The order of the levels of a donor with a Gaussian central cell

In the continuum in three dimensions, H = −½∇² + V(r) in atomic units, with V(r) = −1/r − 0.5e^(−0.25r²). A level's label starts with its number of radial nodes plus ℓ + 1. In what order do the lowest levels come, and how short a proof does each step have?

Bounds are rounded outwards (lower ones down, upper ones up), and each staircase's heights away from the curve that it bounds, sometimes with an extra margin. Gaps between levels come from the printed numbers.

At a fixed energy ε, w = √r times the radial function obeys w″ = Qw in the variable ln r, with Q = (ℓ + ½)² + 2r²(V − ε). By Sturm's theorem its zeros count the sector's levels below ε, and raising Q can only remove zeros. So a staircase above Q can prove that one level is below ε, and a staircase below Q that the next is above. The table lists consecutive levels from a validated integration, with the running number of states, not counting spin. It then gives the gap to the next level, between the middles of their intervals and relative to the lower one's binding energy, a separating ε, and the fewest steps found for the two staircases, with at most 60 each and round radii.

level | E between | states | gap | ε | steps
1s | −0.8208 and −0.8207 | 1 | 78% | −0.28 | 4 + 3
2p | −0.1845 and −0.1844 | 4 | 16% | −0.17 | 28 + 44
2s | −0.1556 and −0.1555 | 5 | 57% | −0.09 | 7 + 5
3p | −0.06736 and −0.06735 | 8 | 5.5% | – | none found
3s | −0.06367 and −0.06366 | 9 | 11% | −0.059 | 43 + 20
3d | −0.05683 and −0.05682 | 14 | 37% | −0.046 | 6 + 8
4p | −0.03579 and −0.03578 | 17 | 3.5% | – | none found
4s | −0.03454 and −0.03453 | 18 | 7.5% | – | none found
4d | −0.03196 and −0.03195 | 23 | – | – | –

Three of these pairs of staircases are written out below. On a step of height ±k², let a be k times its length in ln r. Then y = w′/w becomes k(y + k tanh a)/(k + y tanh a) for +k², and k(y − k tan a)/(k + y tan a) for −k². A finite first step starts w at y = k, and the last step adds a zero if it's entered with y < −k. A wall is an infinitely high step, which starts w at zero or ends the count. Each row gives the radius where a step ends, its height (proved in interval arithmetic), a, the new y and the zeros so far. The proof itself uses unrounded a and y.

For 1s < −0.28, Q = 0.25 − 2r + 0.56r² − r²e^(−0.25r²), and a staircase above Q must give at least one zero:
r | height | a | y | zeros
0.75 | 0.26 | – | 0.5099 | 0
3.1 | −1.42 | 1.691 | −4.081 | 0
6.2 | 9.38 | 2.123 | 3.747 | 1
∞ | wall | – | – | 1

For 2p > −0.28, Q = 2.25 − 2r + 0.56r² − r²e^(−0.25r²), and a staircase below Q must give no zeros:
r | height | a | y | zeros
0.81 | 0.44 | – | 0.6633 | 0
3.8 | −0.993 | 1.540 | −1.402 | 0
∞ | 2.345 | – | k ≈ 1.531 | 0

For 2s < −0.09, Q = 0.25 − 2r + 0.18r² − r²e^(−0.25r²), and a staircase above Q must give at least two zeros:
r | height | a | y | zeros
0.43 | 0.26 | – | 0.5099 | 0
0.91 | −0.75 | 0.6492 | −0.1019 | 0
2.75 | −2.09 | 1.599 | 14.65 | 1
6.8 | −5.02 | 2.028 | −1.564 | 1
9.4 | −2.64 | 0.5261 | −5.684 | 1
16 | 14.34 | 2.014 | 4.526 | 2
∞ | wall | – | – | 2

For 3p > −0.09, Q = 2.25 − 2r + 0.18r² − r²e^(−0.25r²), and a staircase below Q must give at most one zero:
r | height | a | y | zeros
0.75 | 0.36 | – | 0.6000 | 0
1.4 | −1.4 | 0.7385 | −0.3265 | 0
9.6 | −3.33 | 3.513 | −1.116 | 1
13 | −0.37 | 0.1844 | −1.868 | 1
∞ | 6.66 | – | k ≈ 2.581 | 1

For 3d < −0.046, Q = 6.25 − 2r + 0.092r² − r²e^(−0.25r²), and a staircase above Q must give at least one zero:
r | height | a | y | zeros
2.6 | 6.26 | – | 2.502 | 0
5.2 | 0.43 | 0.4545 | 1.060 | 0
7.2 | −1.69 | 0.4230 | 0.3472 | 0
14.5 | −3.38 | 1.287 | −3.616 | 0
22.5 | 7.83 | 1.229 | 14.20 | 1
∞ | wall | – | – | 1

For 4p > −0.046, Q = 2.25 − 2r + 0.092r² − r²e^(−0.25r²), and a staircase below Q must give at most two zeros:
r | height | a | y | zeros
0.68 | 0.52 | – | 0.7211 | 0
1.1 | −0.74 | 0.4137 | 0.2510 | 0
1.55 | −1.95 | 0.4789 | −0.4336 | 0
2.45 | −3.44 | 0.8492 | −3.461 | 0
6.2 | −6.62 | 2.389 | −0.4649 | 1
18.5 | −8.62 | 3.210 | −0.6723 | 2
23.5 | −3.27 | 0.4326 | −1.820 | 2
∞ | 6.05 | – | k ≈ 2.460 | 2